Density-matrix bounds for HSiP as P–Si–H bends, (8e, 8o)

The model geometry is linear, with these bond lengths in Å: Si–P 1.95; Si–H 1.49. From there the angle P–Si–H is set to θ = 90°, 105°, 120°, 135°, 150°, 165° and 180°. At each point H is the Coulomb Hamiltonian of 8 electrons in the 8 natural orbitals of a ¹A′ CASSCF/cc-pVDZ solution, with 11 inner orbitals (9 a′, 2 a″) kept full. This finite model is defined by its integrals in double precision, and its lower bounds say nothing about the continuum.

Orbitals at 165° (Cs labels; main atomic weights):
1 (a′): σ(Si–H); Si 3s 40%, H 1s 38%
2 (a′): σ(Si–P); P 3p 50%, Si 3p 27%
3 (a″): π(Si–P); P 3p 57%, Si 3p 42%
4 (a′): in-plane π(Si–P); P 3p 53%, Si 3p 41%
5 (a′): in-plane π*(Si–P); Si 3p 46%, P 3p 44%
6 (a″): π*(Si–P); Si 3p 56%, P 3p 43%
7 (a′): σ*(Si–P, Si–H); Si 3s 36%, P 3p 26%, H 1s 22%
8 (a′): σ*(Si–P, Si–H); Si 3p 47%, H 1s 23%, non-valence 10%

E(θ) is H's lowest singlet eigenvalue, in millihartree (mEh) from −630.165 hartree. The correlation energy will mean its depth below the restricted Hartree–Fock solution of H that is reached from Φ, the closed-shell determinant of these orbitals with most weight in that state. How do the lower bounds hold up along this path, and do MP2 or coupled cluster fall below them?

Energy bounds are rounded outwards (lower ones down, upper ones up), and MP2, CCSD and CCSD(T) energies towards E. The bounds' gaps, and the percentages that follow, come from the printed numbers.

⟨H⟩ is linear in the one- and two-electron density matrices (the moments), so its minimum under conditions that every state obeys is a lower bound, here certified in interval arithmetic. The minimizing moments are called the optimum. With annihilators a, occupations n = a†a and their total N, ⟨B†B⟩ ≥ 0 for any linear combination B of monomials aa (D), a†a† (Q) or a†a (G). For aaa (T1) or a†aa (T2), the three-electron terms cancel in ⟨B†B + BB†⟩ ≥ 0. The moments are spin-invariant, and obey the sum rules ⟨X(N − 8)⟩ = ⟨XS_z⟩ = 0 for X = 1 or a†a.

Full CI gives the trial state Ψ (¹A′), which is numerically exact, so the gaps below are the lower bounds' own slack.
θ | natural occupations | weight of Φ | correlation energy | E ≤
90° | 1.98 1.95 1.92 1.86 0.14 0.09 0.03 0.02 | 0.87 | 93.5 | −69.676
105° | 1.98 1.96 1.91 1.84 0.17 0.09 0.02 0.02 | 0.86 | 99.9 | −79.348
120° | 1.98 1.96 1.91 1.84 0.16 0.09 0.03 0.02 | 0.86 | 103 | −88.411
135° | 1.98 1.96 1.91 1.86 0.14 0.09 0.03 0.02 | 0.87 | 103 | −95.158
150° | 1.98 1.96 1.91 1.88 0.12 0.09 0.04 0.01 | 0.87 | 102 | −99.529
165° | 1.97 1.96 1.91 1.90 0.10 0.09 0.05 0.01 | 0.88 | 101 | −101.876
180° | 1.97 1.95 1.91 1.91 0.09 0.09 0.06 0.01 | 0.88 | 100 | −102.598

Lower bounds, with each gap as a share of the correlation energy:
θ | DQ | DQG | DQG+T1 | DQG+T1+T2
90° | −524 (486%) | −90.3 (22%) | −77.55 (8.4%) | −70.693 (1.1%)
105° | −530 (451%) | −98.45 (19%) | −86.72 (7.4%) | −80.379 (1.0%)
120° | −541 (439%) | −106.15 (17%) | −95.37 (6.8%) | −89.446 (1.0%)
135° | −554 (445%) | −111.26 (16%) | −101.66 (6.3%) | −96.188 (1.0%)
150° | −566 (457%) | −113.98 (14%) | −105.56 (5.9%) | −100.545 (1.0%)
165° | −577 (470%) | −115.10 (13%) | −107.55 (5.6%) | −102.872 (0.99%)
180° | −582 (479%) | −115.37 (13%) | −108.14 (5.5%) | −103.587 (0.99%)
mean seconds | 0.1 | 0.2 | 0.6 | 4.5

Next is the DQG optimum, uncertified. An eigenvalue is the least value of a condition's mean square over B with coefficients of norm 1 (– if above −10⁻⁵).
θ | DQG gap | largest difference from Ψ's occupations | T1 eigenvalue | T2 eigenvalue | gap closed by T1
90° | 20.624 | 0.030 | −0.020 | −0.027 | 62%
105° | 19.102 | 0.034 | −0.019 | −0.025 | 61%
120° | 17.739 | 0.035 | −0.018 | −0.023 | 61%
135° | 16.102 | 0.033 | −0.017 | −0.021 | 60%
150° | 14.451 | 0.027 | −0.016 | −0.019 | 58%
165° | 13.224 | 0.020 | −0.014 | −0.017 | 57%
180° | 12.772 | 0.015 | −0.013 | −0.016 | 57%

At 90°, where the DQG gap is largest in mEh, Ψ has the leading weights |22220000⟩ 0.868, |22202000⟩ 0.036, |22111100⟩ 0.026 (digits are occupations of that point's natural orbitals, in order). The DQG optimum violates T2, for example on orbitals 4 [in-plane π(Si–P)], 5 [mixed] and 6 [π*(Si–P)]. Take B₁ = a†₄↓a₅↑a₄↑ and B₂ = a†₆↓a₆↑a₅↑ (braces are anticommutators).
rounded mean of | Ψ | DQG
{B₁†, B₁} = n₄↑(1−n₄↓)n₅↑ + (1−n₄↑)n₄↓(1−n₅↑) = n₄↓ − n₄↑n₄↓ + n₄↑n₅↑ − n₄↓n₅↑ | 0.0102 | 0.0100
{B₂†, B₂} = n₅↑n₆↑(1−n₆↓) + (1−n₅↑)(1−n₆↑)n₆↓ | 0.0079 | −0.0005
{B₁†, B₂} = −[n₅↑ + (1−n₅↑)]a†₄↑a†₆↓a₆↑a₄↓ = −a†₄↑a†₆↓a₆↑a₄↓ | −0.0037 | −0.0086
The last column's −0.0005 for B₂ is already impossible, and the cross term makes it worse. For B = B₁ + B₂, ⟨B†B + BB†⟩ = 0.0100 − 0.0005 − 2×0.0086 = −0.0077, against 0.0107 in Ψ. Alone, this 2×2 block gives E ≥ −90.1, closing 1.0% of the gap.

That optimum also violates T1, for example on orbitals 3 [π(Si–P)], 4 [in-plane π(Si–P)] and 6 [π*(Si–P)]. Take B₁ = a₆↑a₄↓a₃↑ and B₂ = a₆↓a₄↑a₃↑.
rounded mean of | Ψ | DQG
{B₁†, B₁} = n₃↑n₄↓n₆↑ + (1−n₃↑)(1−n₄↓)(1−n₆↑) = 1 − n₃↑ − n₄↓ − n₆↑ + n₃↑n₄↓ + n₃↑n₆↑ + n₄↓n₆↑ | 0.009 | 0.006
{B₂†, B₂} = n₃↑n₄↑n₆↓ + (1−n₃↑)(1−n₄↑)(1−n₆↓) | 0.008 | 0.000
{B₁†, B₂} = [n₃↑ + (1−n₃↑)]a†₄↓a†₆↑a₆↓a₄↑ = a†₄↓a†₆↑a₆↓a₄↑ | 0.004 | 0.009
In the last column B₂ has a mean square of about zero, which by Cauchy–Schwarz leaves no room for such a cross term. For B = B₁ − B₂, ⟨B†B + BB†⟩ = 0.006 + 0.000 − 2×0.009 = −0.012, against 0.009 in Ψ. Alone, this 2×2 block gains next to nothing.

At 165°, Ψ has the leading weights |22220000⟩ 0.880, |22202000⟩ 0.026, |22111100⟩ 0.022. The DQG optimum violates T2, for example on orbitals 1 [σ(Si–H)], 3 [π(Si–P)], 5 [in-plane π*(Si–P)], 6 [π*(Si–P)] and 7 [σ*(Si–P, Si–H)]. Take B₁ = a†₇↓a₆↑a₁↑, B₂ = a†₅↓a₅↑a₃↑ and B₃ = a†₆↓a₆↑a₃↑, with {B₁†, B₂} = 0.
rounded mean of | Ψ | DQG
{B₁†, B₁} = n₁↑n₆↑(1−n₇↓) + (1−n₁↑)(1−n₆↑)n₇↓ = n₇↓ + n₁↑n₆↑ − n₁↑n₇↓ − n₆↑n₇↓ | 0.0427 | 0.0384
{B₂†, B₂} = n₃↑n₅↑(1−n₅↓) + (1−n₃↑)(1−n₅↑)n₅↓ | 0.0219 | 0.0237
{B₃†, B₃} = n₃↑n₆↑(1−n₆↓) + (1−n₃↑)(1−n₆↑)n₆↓ | 0.0078 | 0.0064
{B₁†, B₃} = −[n₆↑ + (1−n₆↑)]a†₁↑a†₆↓a₇↓a₃↑ = −a†₁↑a†₆↓a₇↓a₃↑ | −0.0067 | −0.0101
{B₂†, B₃} = [n₃↑ + (1−n₃↑)]a†₅↑a†₆↓a₆↑a₅↓ = a†₅↑a†₆↓a₆↑a₅↓ | −0.0085 | −0.0129
For B = B₁ + B₂ + 3B₃, the last column gives ⟨B†B + BB†⟩ = 0.0384 + 0.0237 + 9×0.0064 − 6×0.0101 − 6×0.0129 = −0.0183, against 0.0436 in Ψ. Alone, this 3×3 block gives E ≥ −115.05, closing 0.4% of the gap.

That optimum also violates T1, for example on orbitals 1 [σ(Si–H)], 4 [in-plane π(Si–P)], 5 [in-plane π*(Si–P)] and 6 [π*(Si–P)]. Take B₁ = a₆↑a₅↑a₄↓ and B₂ = a₆↑a₅↑a₁↓.
rounded mean of | Ψ | DQG
{B₁†, B₁} = n₄↓n₅↑n₆↑ + (1−n₄↓)(1−n₅↑)(1−n₆↑) = 1 − n₄↓ − n₅↑ − n₆↑ + n₄↓n₅↑ + n₄↓n₆↑ + n₅↑n₆↑ | 0.0088 | 0.0059
{B₂†, B₂} = n₁↓n₅↑n₆↑ + (1−n₁↓)(1−n₅↑)(1−n₆↑) | 0.0137 | 0.0016
{B₁†, B₂} = [n₅↑n₆↑ − (1−n₅↑)(1−n₆↑)]a†₄↓a₁↓ = −(1 − n₅↑ − n₆↑)a†₄↓a₁↓ | 0.0029 | 0.0064
In the last column the cross term's size exceeds the Cauchy–Schwarz limit √(0.0059×0.0016) = 0.0031. For B = B₁ − B₂, ⟨B†B + BB†⟩ = 0.0059 + 0.0016 − 2×0.0064 = −0.0053, against 0.0167 in Ψ. Alone, this 2×2 block gives E ≥ −115.06, closing 0.3% of the gap.

At 180°, Ψ has the leading weights |22220000⟩ 0.882, |22111100⟩ 0.021, |22022000⟩ 0.021. The DQG optimum violates T1, for example on orbitals 1 [σ(Si–H)], 2 [σ(Si–P)] and 7, 8 [σ*(Si–P, Si–H)]. Take B₁ = a₈↑a₇↑a₁↑ and B₂ = a₈↑a₇↑a₂↑.
rounded mean of | Ψ | DQG
{B₁†, B₁} = n₁↑n₇↑n₈↑ + (1−n₁↑)(1−n₇↑)(1−n₈↑) = 1 − n₁↑ − n₇↑ − n₈↑ + n₁↑n₇↑ + n₁↑n₈↑ + n₇↑n₈↑ | 0.0029 | 0.0022
{B₂†, B₂} = n₂↑n₇↑n₈↑ + (1−n₂↑)(1−n₇↑)(1−n₈↑) | 0.0031 | −0.0006
{B₁†, B₂} = [n₇↑n₈↑ − (1−n₇↑)(1−n₈↑)]a†₁↑a₂↑ = −(1 − n₇↑ − n₈↑)a†₁↑a₂↑ | −0.0027 | −0.0041
The last column's −0.0006 for B₂ is already impossible, and the cross term makes it worse. For B = B₁ + B₂, ⟨B†B + BB†⟩ = 0.0022 − 0.0006 − 2×0.0041 = −0.0066, against 0.0006 in Ψ. Alone, this 2×2 block, the better of two tried, gives E ≥ −114.53, closing 6.6% of the gap.

MP2, CCSD (iterated from the CISD amplitudes) and CCSD(T) are floating-point values for the same H, on the restricted Hartree–Fock solution that Φ relaxes to.
θ | HOMO–LUMO gap (hartree) | MP2 | CCSD | CCSD(T)
90° | 0.36 | −41.5 | −65.8 | −68.65
105° | 0.35 | −51.4 | −75.7 | −78.35
120° | 0.35 | −63.9 | −85.4 | −87.28
135° | 0.36 | −74.3 | −92.7 | −93.87
150° | 0.38 | −81.2 | −97.3 | −98.17
165° | 0.41 | −84.8 | −99.7 | −100.50
180° | 0.43 | −86.0 | −100.4 | −101.22
All the values shown lie above the upper bounds, and so above E.

One point's lower bound and another's upper bound enclose E(90°) − E(180°), which the trial energies put at 32.922.
conditions | at least | at most | width over that
DQG | −90.3 − (−102.598) = 12.298 | −69.676 − (−115.37) = 45.694 | 101%
DQG+T1 | −77.55 − (−102.598) = 25.048 | −69.676 − (−108.14) = 38.464 | 41%
DQG+T1+T2 | −70.693 − (−102.598) = 31.905 | −69.676 − (−103.587) = 33.911 | 6.1%
Even the last rung cannot show that 180° is lower than 165°.